Three strictly correlated electrons in a nanocrystal of 11 cubes

In continuous space, the density ρ is constant on unit cubes, listed with their lowest corners: A (1,2,0) 0.1, B (1,1,1) 0.1, C (1,2,1) 0.1, D (1,0,2) 0.2, E (1,1,2) 0.2, F (2,1,2) 0.1, G (0,2,2) 0.1, H (1,2,2) 0.1, J (1,0,3) 0.9, K (1,1,3) 0.9, L (1,1,4) 0.2. Pairs at distance d repel with w = 1/√(d² + 1). V is the least mean repulsion of any plan, a joint distribution of the 3 positions with density ρ.

Bounds on V are rounded outwards (lower ones down, upper ones up), and the constant κ is rounded up. Gaps come from the printed numbers.

With ∫rρ = (4.5, 3.8, 9.3) and ∫r²ρ = 44.800, the mean d² of a pair is at most (44.800 − 121.18/3) ≈ 4.407, which would need a fixed centre of mass. As w is falling and convex in d², V ≥ 1.290.

A plan on cell centres becomes a continuous one, with the same distances, when all particles slide together across their cells. This one gives V ≤ 1.663:
probability | cells | d² | repulsion, rounded
0.1 | AJK | 13, 10, 1 | 0.267 + 0.302 + 0.707 = 1.276
0.1 | BJK | 5, 4, 1 | 0.408 + 0.447 + 0.707 = 1.562
0.1 | CJK | 8, 5, 1 | 0.333 + 0.408 + 0.707 = 1.448
0.1 | DJK | 1, 2, 1 | 0.707 + 0.577 + 0.707 = 1.991
0.1 | DKL | 2, 5, 1 | 0.577 + 0.408 + 0.707 = 1.692
0.1 | EJK | 2, 1, 1 | 0.577 + 0.707 + 0.707 = 1.991
0.1 | EJL | 2, 4, 2 | 0.577 + 0.447 + 0.577 = 1.601
0.1 | FJK | 3, 2, 1 | 0.500 + 0.577 + 0.707 = 1.784
0.1 | GJK | 6, 3, 1 | 0.378 + 0.500 + 0.707 = 1.585
0.1 | HJK | 5, 2, 1 | 0.408 + 0.577 + 0.707 = 1.692

For a lower bound, take any plan and round each coordinate up or down at random, independently and without bias, to a mesh of spacing h. That adds a variance of h²/6 on average, so if w″ ≤ κ the repulsion rises by at most κh²/6 for each pair and axis, or 3κh²/2 in all. Here w″ peaks at d² = 1.5, and κ = 0.203 suffices. Whatever the plan, each cell's weight goes equally to its corners, giving node occupations m. So for any potential u on the nodes, the rounded plan costs at least the mesh bound, Σmu + min(repulsion − Σu), minimized over all their configurations. For h = 1, with an optimal u rounded:
y = 2, z = 0, x = 1, 2: m = 0.0125, 0.0125; u = 0.046, 0.052
y = 3, z = 0, x = 1, 2: m = 0.0125, 0.0125; u = 0, 0.004
y = 1, z = 1, x = 1, 2: m = 0.0125, 0.0125; u = 0.225, 0.231
y = 2, z = 1, x = 1, 2: m = 0.0375, 0.0375; u = 0.203, 0.207
y = 3, z = 1, x = 1, 2: m = 0.025, 0.025; u = 0.107, 0.111
y = 0, z = 2, x = 1, 2: m = 0.025, 0.025; u = 0.339, 0.339
y = 1, z = 2, x = 1, 2, 3: m = 0.0625, 0.075, 0.0125; u = 0.5, 0.5, 0.307
y = 2, z = 2, x = 0, 1, 2, 3: m = 0.0125, 0.075, 0.075, 0.0125; u = 0.28, 0.432, 0.436, 0.284
y = 3, z = 2, x = 0, 1, 2: m = 0.0125, 0.0375, 0.025; u = 0.156, 0.235, 0.239
y = 0, z = 3, x = 1, 2: m = 0.1375, 0.1375; u = 0.5, 0.5
y = 1, z = 3, x = 1, 2, 3: m = 0.275, 0.2875, 0.0125; u = 0.717, 0.727, 0.425
y = 2, z = 3, x = 0, 1, 2, 3: m = 0.0125, 0.1625, 0.1625, 0.0125; u = 0.37, 0.614, 0.62, 0.376
y = 3, z = 3, x = 0, 1, 2: m = 0.0125, 0.025, 0.0125; u = 0.235, 0.338, 0.344
y = 0, z = 4, x = 1, 2: m = 0.1125, 0.1125; u = 0.432, 0.436
y = 1, z = 4, x = 1, 2: m = 0.25, 0.25; u = 0.614, 0.62
y = 2, z = 4, x = 1, 2: m = 0.1375, 0.1375; u = 0.545, 0.55
y = 1, z = 5, x = 1, 2: m = 0.025, 0.025; u = 0.338, 0.344
y = 2, z = 5, x = 1, 2: m = 0.025, 0.025; u = 0.317, 0.323
Rounded down, Σmu is 1.5705 and the minimum is −0.2883, with particles at (2, 1, 1), (1, 1, 3) and (2, 2, 4).

Finer meshes, with upper bounds from sliding plans across cells of side h (the best of which stands for V in gap/V), give
h | nodes | mesh bound | 3κh²/2, rounded up | V ≥ | V ≤ | gap/V | time
1 | 44 | 1.282 | 0.305 | 0.977 | 1.663 | 46% | 0.03 s
1/2 | 195 | 1.421 | 0.077 | 1.344 | 1.520 | 12% | 0.8 s
1/3 | 520 | 1.450 | 0.034 | 1.416 | 1.495 | 5.3% | 9 s

Averages over the finest plan (uncertified):
one electron in | the others' centre | nearest neighbour
A, around (1.5, 2.5, 0.5) | (1.5, 1.1, 3.5) | 3.1
B, around (1.5, 1.5, 1.5) | (1.5, 1.1, 3.6) | 2.1
C, around (1.5, 2.5, 1.5) | (1.5, 1.0, 3.5) | 2.4
D, around (1.5, 0.5, 2.5) | (1.5, 1.4, 3.6) | 1.5
E, around (1.5, 1.5, 2.5) | (1.5, 1.0, 3.8) | 1.5
F, around (2.5, 1.5, 2.5) | (1.3, 1.0, 3.5) | 1.7
G, around (0.5, 2.5, 2.5) | (1.6, 0.8, 3.4) | 2.0
H, around (1.5, 2.5, 2.5) | (1.5, 0.7, 3.4) | 1.8
J, around (1.5, 0.5, 3.5) | (1.5, 1.7, 2.9) | 1.3
K, around (1.5, 1.5, 3.5) | (1.5, 1.1, 2.8) | 1.2
L, around (1.5, 1.5, 4.5) | (1.5, 1.1, 2.9) | 1.6